A donor off centre in a square quantum well in a magnetic field

An electron between hard walls at z = 0 and 0.5 has H = ½(p + A)² − 1/r, with r measured from z = 0.125 on the axis, and A = 2.5(−y, x), in effective atomic units. In the continuum, enclose E, the lowest level with L_z = 0, measured from 2π² + 2.5.

Bounds are rounded outwards (lower ones down, upper ones up), with the costs Δ rounded down, and θ and the lowest K up. Percentages come from the printed bounds, and the one after “at most” is rounded up.

With ρ the distance in the plane, 1/r ≤ 1/ρ, and dropping the diamagnetic term gives the two-dimensional level n = 1/2, E ≥ −2 − 2.5, the last term being B(L_z − 1)/2.

Subband n is sin(nπz/0.5). The next six subbands, 2, 3, 4, 5, 6 and 7, cost 3, 8, 15, 24, 35 and 48 times 2π² more than the lowest, or at least Δ = 59.2, 157, 296, 473, 690 and 947. Hydrogen's ground state and the diamagnetic inequality give ⟨1/r⟩ ≤ √(2⟨K⟩) for the whole kinetic energy K. The ratio of that bound to K's excess over the threshold falls as K grows. So in the higher subbands it is greatest at their lowest K, about 81.5, where it's √163/59.2 ≤ θ = 0.22. So 0.78Δ is left after the attraction. Let V(ρ) be the elements of 1/r from the lowest subband, with V₁ the diagonal one. Keeping that subband alone, the planar well of depth V₁ bounds E from above. Completing a square with each higher subband's remaining cost gives the deeper well W = V₁ + ΣV²/(0.78Δ), which bounds it from below. The table shows three of the V. Its W sums five, unrounded, and charges the rest of the variance to the sixth Δ.
ρ | 1/ρ | V₁ | V to 2 | V to 3 | V to 4 | variance of 1/r | W | 0.88/ρ − 0.19 + 3.125ρ²
0.02 | 50.0 | 12.8 | 9.1 | 3.4 | −1.3 | 130 | 14.7 | 43.8
0.03 | 33.3 | 11.2 | 7.0 | 2.1 | −1.1 | 68 | 12.3 | 29.1
0.05 | 20.0 | 9.16 | 4.6 | 0.89 | −0.83 | 25 | 9.63 | 17.4
0.08 | 12.5 | 7.34 | 2.8 | 0.19 | −0.50 | 8.4 | 7.52 | 10.8
0.1 | 10.0 | 6.51 | 2.1 | 0.0025 | −0.36 | 4.6 | 6.61 | 8.64
0.2 | 5.00 | 4.15 | 0.66 | −0.13 | −0.062 | 0.45 | 4.15 | 4.34
0.3 | 3.33 | 3.01 | 0.27 | −0.079 | −0.0095 | 0.081 | 3.01 | 3.02
0.5 | 2.00 | 1.92 | 0.075 | −0.027 | 0.0018 | 0.0064 | 1.92 | 2.35
0.7 | 1.43 | 1.40 | 0.030 | −0.012 | 0.0014 | 0.0010 | 1.40 | 2.60
1 | 1.00 | 0.989 | 0.011 | −0.0043 | 6.8e-4 | 1.3e-4 | 0.989 | 3.82
The last column is proved to exceed W, so E ≥ −2.5 + 0.19 − 0.88²/(2·0.5²) ≥ −3.86. The mean squared separation along z is 0.25·(7/48 − 0.5/π²) ≈ 0.0238, so far out V₁ ≈ 1/ρ − 0.0119/ρ³.

Fine staircases put V₁'s level between −2.5482 and −2.5413, so E ≤ −2.5413. All the V² add up to the variance of 1/r in the lowest subband, so W's sum can stop after a few terms, with the remainder charged to the next Δ:
terms | next Δ | lower | gap/binding | seconds
0 | 59.2 | −2.5903 | 1.9% | 0.4
1 | 157 | −2.5809 | 1.6% | 0.4
2 | 296 | −2.5786 | 1.5% | 0.4
3 | 473 | −2.5777 | 1.4% | 0.4
5 | 947 | −2.5772 | 1.4% | 0.4
So one subband misses at most 1.5% of the binding energy, which is taken at the upper bound. The staircases' own error is 19% of the last gap.

The one-subband state has ⟨ρ⟩ ≈ 0.451 and ⟨V₁⟩ ≈ 2.81, and ⟨V²⟩/Δ is 1.2/59.2 ≈ 0.020 for 2, 0.10/157 ≈ 6.4e-4 for 3, 0.029/296 ≈ 9.8e-5 for 4, 0.13/473 ≈ 2.7e-4 for 5 and 0.12/690 ≈ 1.7e-4 for 6 (uncertified).

Scaling the whole geometry, with each E measured from its own subband:
width | θ | lower | upper | gap/binding
0.15 | 0.064 | −3.18250 | −3.17595 | 0.21%
0.3 | 0.13 | −2.8640 | −2.8477 | 0.57%
0.4 | 0.18 | −2.7065 | −2.6814 | 0.94%
0.5 | 0.22 | −2.5772 | −2.5413 | 1.4%
0.6 | 0.27 | −2.4700 | −2.4205 | 2.0%